Two electrons in an oblate quantum dot

Two electrons in a trap with frequencies 1, 1 and 3 have the relative Hamiltonian H = p² + ¼[x² + y² + 9z²] + λ/r on ℝ³, in oscillator units, with λ = 20. E₁ ≤ E₂ ≤ … are its triplet levels that are odd in z, with angular momentum 0 about that axis.

Bounds, including ρ, are rounded outwards (lower ones down, upper ones up). Gaps come from the printed numbers.

At λ = 0, the levels 3(i + ½) + (j + 1), with i odd and j = 0, 2, …, begin with 5.5 at (1, 0), 7.5 at (1, 2), 9.5 at (1, 4), 11.5 at (1, 6), 11.5 at (3, 0), 13.5 at (1, 8), 13.5 at (3, 2), 15.5 at (1, 10), 15.5 at (3, 4) and 17.5 at (1, 12). The tangent 20/r ≥ 30/3.46 − 10r²/3.46³ takes 0.96568 off each squared trap frequency, leaving modes 2.8345 and 0.1853. So E₁ ≥ 13.107 from 8.6705 + 1.5 × 2.8345 + 1 × 0.1853 and E₂ ≥ 13.478 from 8.6705 + 1.5 × 2.8345 + 3 × 0.1853.

Trial functions are rᵏ Y(l, m = 0) exp(−0.425r²), with θ the angle from the z axis and |l| ≤ k ≤ D. H sends rᵏ to [l(l + 1) − k(k + 1)]rᵏ⁻² + λrᵏ⁻¹ + (1.7k + 2.55)rᵏ + (−0.4725 + 2 cos²θ)rᵏ⁺², and between l = 1, 3 and 5, cos²θ has diagonal 3/5, 23/45, 59/117 and couplings √(12/175) and √(400/6237).

Levels rise with λ, and if Eₙ₊₁ ≥ ρ, a state with mean η < ρ and variance σ² proves Eₙ ≥ η − σ²/(ρ − η). So start from E₁₀ ≥ 17.5, and raise λ while the Ritz value of E₉ (D = 28) stays under that.
λ | Ritz values just below η | η − σ²/(ρ − η) | from here on
4.5 | 13.93, 15.04, 15.53, 16.92 | 17.2805 − 0.0016/(17.5 − 17.2805) | E₉ ≥ 17.273
5 | 13.39, 14.16, 15.21, 15.75 | 17.0788 − 0.0084/(17.273 − 17.0788) | E₈ ≥ 17.035
8 | 12.90, 14.52, 15.46, 16.23 | 17.0110 − 0.00042/(17.035 − 17.0110) | E₇ ≥ 16.993
10 | 12.14, 13.70, 15.27, 16.23 | 16.9099 − 0.0028/(16.993 − 16.9099) | E₆ ≥ 16.876
11.5 | 11.10, 12.70, 14.28, 15.82 | 16.7792 − (7.8×10⁻⁵)/(16.876 − 16.7792) | E₅ ≥ 16.778
14 | 11.97, 13.59, 15.19 | 16.7300 − 0.00097/(16.778 − 16.7300) | E₄ ≥ 16.709
18.5 | 13.39, 15.04 | 16.6798 − 0.00036/(16.709 − 16.6798) | E₃ ≥ 16.667

At λ = 20, take ρ = 16.667. On the lowest two Ritz vectors, each negative eigenvalue μ of H − ρ against (H − ρ)² gives one of Lehmann's lower bounds ρ + 1/μ, from E₂ down. E₁'s gap is relative to its Coulomb shift 8.34.
D | functions | E₂ | E₁ | σ² for E₁ | gap | time
4 | 6 | [7.13, 19.94] | ≤ 15.983 | 6.9 | – | 6 ms
6 | 12 | [13.36, 17.74] | ≤ 14.750 | 4.5 | – | 10 ms
8 | 20 | [13.96, 16.60] | [−59.18, 14.19] | 2.5 | 880% | 10 ms
12 | 42 | [14.25, 15.70] | [13.20, 13.88] | 0.45 | 8.2% | 20 ms
16 | 72 | [15.23, 15.52] | [13.825, 13.840] | 0.034 | 0.18% | 40 ms
24 | 156 | [15.49448, 15.49540] | [13.837831, 13.837846] | 3.9×10⁻⁵ | 0.00018% | 0.12 s
32 | 272 | [15.49536050, 15.49536117] | [13.837844151, 13.837844157] | 1.5×10⁻⁸ | 7.2×10⁻⁸% | 0.23 s
Neither 7.5 nor 13.478 could have served as Temple's ρ for E₁. E₁'s trial state has weights 0.1615, 0.3844, 0.2842, 0.1214, 0.0372, 0.0091, 0.0019, 0.0003 in l = 1, 3, 5, 7, 9, 11, 13, 15, and under 0.0001 in each other l.